Testing 14 moments of five fermion modes

The c are fermion operators, and n = c†c. Does any state have these means?
  (a) ⟨n₁⟩ = 0.74, ⟨n₄⟩ = 0.12, ⟨n₅⟩ = 0.76, ⟨n₁n₂⟩ = 0.1, ⟨n₁n₅⟩ = 0.74, ⟨n₂n₄⟩ = 0.04, ⟨n₂n₅⟩ = 0.34, ⟨n₄n₅⟩ = 0.04, ⟨c†₁c₄⟩ = 0.36, ⟨n₂c†₁c₄⟩ = 0, ⟨n₅c†₁c₄⟩ = 0.06, ⟨c†₁c†₃c₅c₂⟩ = 0.1, ⟨c†₂c†₄c₅c₃⟩ = 0.06, ⟨c†₂c†₅c₄c₃⟩ = 0.14
  (b) ⟨n₁⟩ = 1, ⟨n₄⟩ = 1, ⟨n₅⟩ = 0.95, ⟨n₁n₂⟩ = 0.05, ⟨n₁n₅⟩ = 0.6, ⟨n₂n₄⟩ = 0.7, ⟨n₂n₅⟩ = 0.4, ⟨n₄n₅⟩ = 0.25, ⟨c†₁c₄⟩ = 0.15, ⟨n₂c†₁c₄⟩ = 0, ⟨n₅c†₁c₄⟩ = −0.3, ⟨c†₁c†₃c₅c₂⟩ = 0, ⟨c†₂c†₄c₅c₃⟩ = −0.2, ⟨c†₂c†₅c₄c₃⟩ = 0.5
  (c) ⟨n₁⟩ = 0.54, ⟨n₄⟩ = 0.12, ⟨n₅⟩ = 0.46, ⟨n₁n₂⟩ = 0.18, ⟨n₁n₅⟩ = 0.02, ⟨n₂n₄⟩ = 0, ⟨n₂n₅⟩ = 0.18, ⟨n₄n₅⟩ = 0.08, ⟨c†₁c₄⟩ = 0.04, ⟨n₂c†₁c₄⟩ = 0, ⟨n₅c†₁c₄⟩ = −0.04, ⟨c†₁c†₃c₅c₂⟩ = 0.24, ⟨c†₂c†₄c₅c₃⟩ = 0, ⟨c†₂c†₅c₄c₃⟩ = −0.06
  (d) ⟨n₁⟩ = 0.05, ⟨n₄⟩ = 0.3, ⟨n₅⟩ = 0.8, ⟨n₁n₂⟩ = 0.05, ⟨n₁n₅⟩ = 0, ⟨n₂n₄⟩ = 0.15, ⟨n₂n₅⟩ = 0.6, ⟨n₄n₅⟩ = 0.1, ⟨c†₁c₄⟩ = −0.35, ⟨n₂c†₁c₄⟩ = −0.05, ⟨n₅c†₁c₄⟩ = 0.3, ⟨c†₁c†₃c₅c₂⟩ = 0, ⟨c†₂c†₄c₅c₃⟩ = −0.2, ⟨c†₂c†₅c₄c₃⟩ = 0.3

(a) For A = x₁·c†₁c₅c₂ + x₂·c†₄c₅c₂ + x₃·c†₅c₄c₂ + x₄·n₅c₃ with real x, every state has ⟨A†A + AA†⟩ = xᵀMx ≥ 0 (the T2 condition). Here Mᵢⱼ is the real part of ⟨Oᵢ†Oⱼ + OⱼOᵢ†⟩, for the operators O in A. The given means are real, so the adjoint of each operator has the same mean:
  M₁₁ = ⟨n₁⟩ − ⟨n₁n₂⟩ − ⟨n₁n₅⟩ + ⟨n₂n₅⟩; M₁₂ = ⟨c†₁c₄⟩ − ⟨n₂c†₁c₄⟩ − ⟨n₅c†₁c₄⟩; M₁₃ = 0; M₁₄ = ⟨c†₁c†₃c₅c₂⟩
  M₂₂ = ⟨n₄⟩ − ⟨n₂n₄⟩ + ⟨n₂n₅⟩ − ⟨n₄n₅⟩; M₂₃ = 0; M₂₄ = −⟨c†₂c†₅c₄c₃⟩
  M₃₃ = ⟨n₅⟩ + ⟨n₂n₄⟩ − ⟨n₂n₅⟩ − ⟨n₄n₅⟩; M₃₄ = ⟨c†₂c†₄c₅c₃⟩
  M₄₄ = ⟨n₅⟩
With the given numbers, M = [[0.24, 0.3, 0, 0.1], [0.3, 0.38, 0, −0.14], [0, 0, 0.42, 0.06], [0.1, −0.14, 0.06, 0.76]]. No principal 2 × 2 minor is negative. Completing squares,
  50xᵀMx = (3/7)(7x₃ + x₄)² + (1/12)(12x₁ + 15x₂ + 5x₄)² + (1/4)(x₂ − 53x₄)² − (14002/21)x₄².

The squared forms are independent, so a negative coefficient makes xᵀMx negative for some x, and no state has these means. For example, A = −n₅c₃ + 2c†₁c₅c₂ − 2c†₄c₅c₂ demands 4⟨n₁⟩ + 4⟨n₄⟩ + ⟨n₅⟩ − 8⟨c†₁c₄⟩ − 4⟨n₁n₂⟩ − 4⟨n₁n₅⟩ − 4⟨n₂n₄⟩ + 8⟨n₂n₅⟩ − 4⟨n₄n₅⟩ + 8⟨n₂c†₁c₄⟩ + 8⟨n₅c†₁c₄⟩ − 4⟨c†₁c†₃c₅c₂⟩ − 4⟨c†₂c†₅c₄c₃⟩ ≥ 0, but 4·0.74 + 4·0.12 + 0.76 − 8·0.36 − 4·0.1 − 4·0.74 − 4·0.04 + 8·0.34 − 4·0.04 + 8·0.06 − 4·0.1 − 4·0.14 = −0.12.

(b) With the given numbers, M = [[0.75, 0.45, 0, 0], [0.45, 0.45, 0, −0.5], [0, 0, 1, −0.2], [0, −0.5, −0.2, 0.95]]. Completing squares,
  20xᵀMx = (3/5)(5x₁ + 3x₂)² + (4/5)(5x₃ − x₄)² + (2/45)(9x₂ − 25x₄)² − (431/45)x₄².

No state has these means: A = −n₅c₃ + c†₁c₅c₂ − 2c†₄c₅c₂ demands ⟨n₁⟩ + 4⟨n₄⟩ + ⟨n₅⟩ − 4⟨c†₁c₄⟩ − ⟨n₁n₂⟩ − ⟨n₁n₅⟩ − 4⟨n₂n₄⟩ + 5⟨n₂n₅⟩ − 4⟨n₄n₅⟩ + 4⟨n₂c†₁c₄⟩ + 4⟨n₅c†₁c₄⟩ − 2⟨c†₁c†₃c₅c₂⟩ − 4⟨c†₂c†₅c₄c₃⟩ ≥ 0, but 1 + 4 + 0.95 − 4·0.15 − 0.05 − 0.6 − 4·0.7 + 5·0.4 − 4·0.25 + 4·(−0.3) − 4·0.5 = −0.3.

(c) With the given numbers, M = [[0.52, 0.08, 0, 0.24], [0.08, 0.22, 0, 0.06], [0, 0, 0.2, 0], [0.24, 0.06, 0, 0.46]]. Completing squares,
  50xᵀMx = 10x₃² + (1/11)(4x₁ + 11x₂ + 3x₄)² + (10/33)(9x₁ + 4x₄)² + (52/3)x₄².

No square has a negative coefficient, which proves nothing by itself. But the means are those of 3|11000⟩ + 4|10100⟩ − |10010⟩ + |10001⟩ + 3|01001⟩ − |00110⟩ + 3|00101⟩ − 2|00011⟩ (created in the order of the modes), of squared norm 50.

(d) With the given numbers, M = [[0.6, −0.6, 0, 0], [−0.6, 0.65, 0, −0.3], [0, 0, 0.25, −0.2], [0, −0.3, −0.2, 0.8]]. Completing squares,
  20xᵀMx = 12(x₁ − x₂)² + (x₂ − 6x₄)² + (1/5)(5x₃ − 4x₄)² − (116/5)x₄².

No state has these means: A = n₅c₃ + 2c†₁c₅c₂ + 2c†₄c₅c₂ + c†₅c₄c₂ demands 4⟨n₁⟩ + 4⟨n₄⟩ + 2⟨n₅⟩ + 8⟨c†₁c₄⟩ − 4⟨n₁n₂⟩ − 4⟨n₁n₅⟩ − 3⟨n₂n₄⟩ + 7⟨n₂n₅⟩ − 5⟨n₄n₅⟩ − 8⟨n₂c†₁c₄⟩ − 8⟨n₅c†₁c₄⟩ + 4⟨c†₁c†₃c₅c₂⟩ + 2⟨c†₂c†₄c₅c₃⟩ − 4⟨c†₂c†₅c₄c₃⟩ ≥ 0, but 4·0.05 + 4·0.3 + 2·0.8 + 8·(−0.35) − 4·0.05 − 3·0.15 + 7·0.6 − 5·0.1 − 8·(−0.05) − 8·0.3 + 2·(−0.2) − 4·0.3 = −0.35.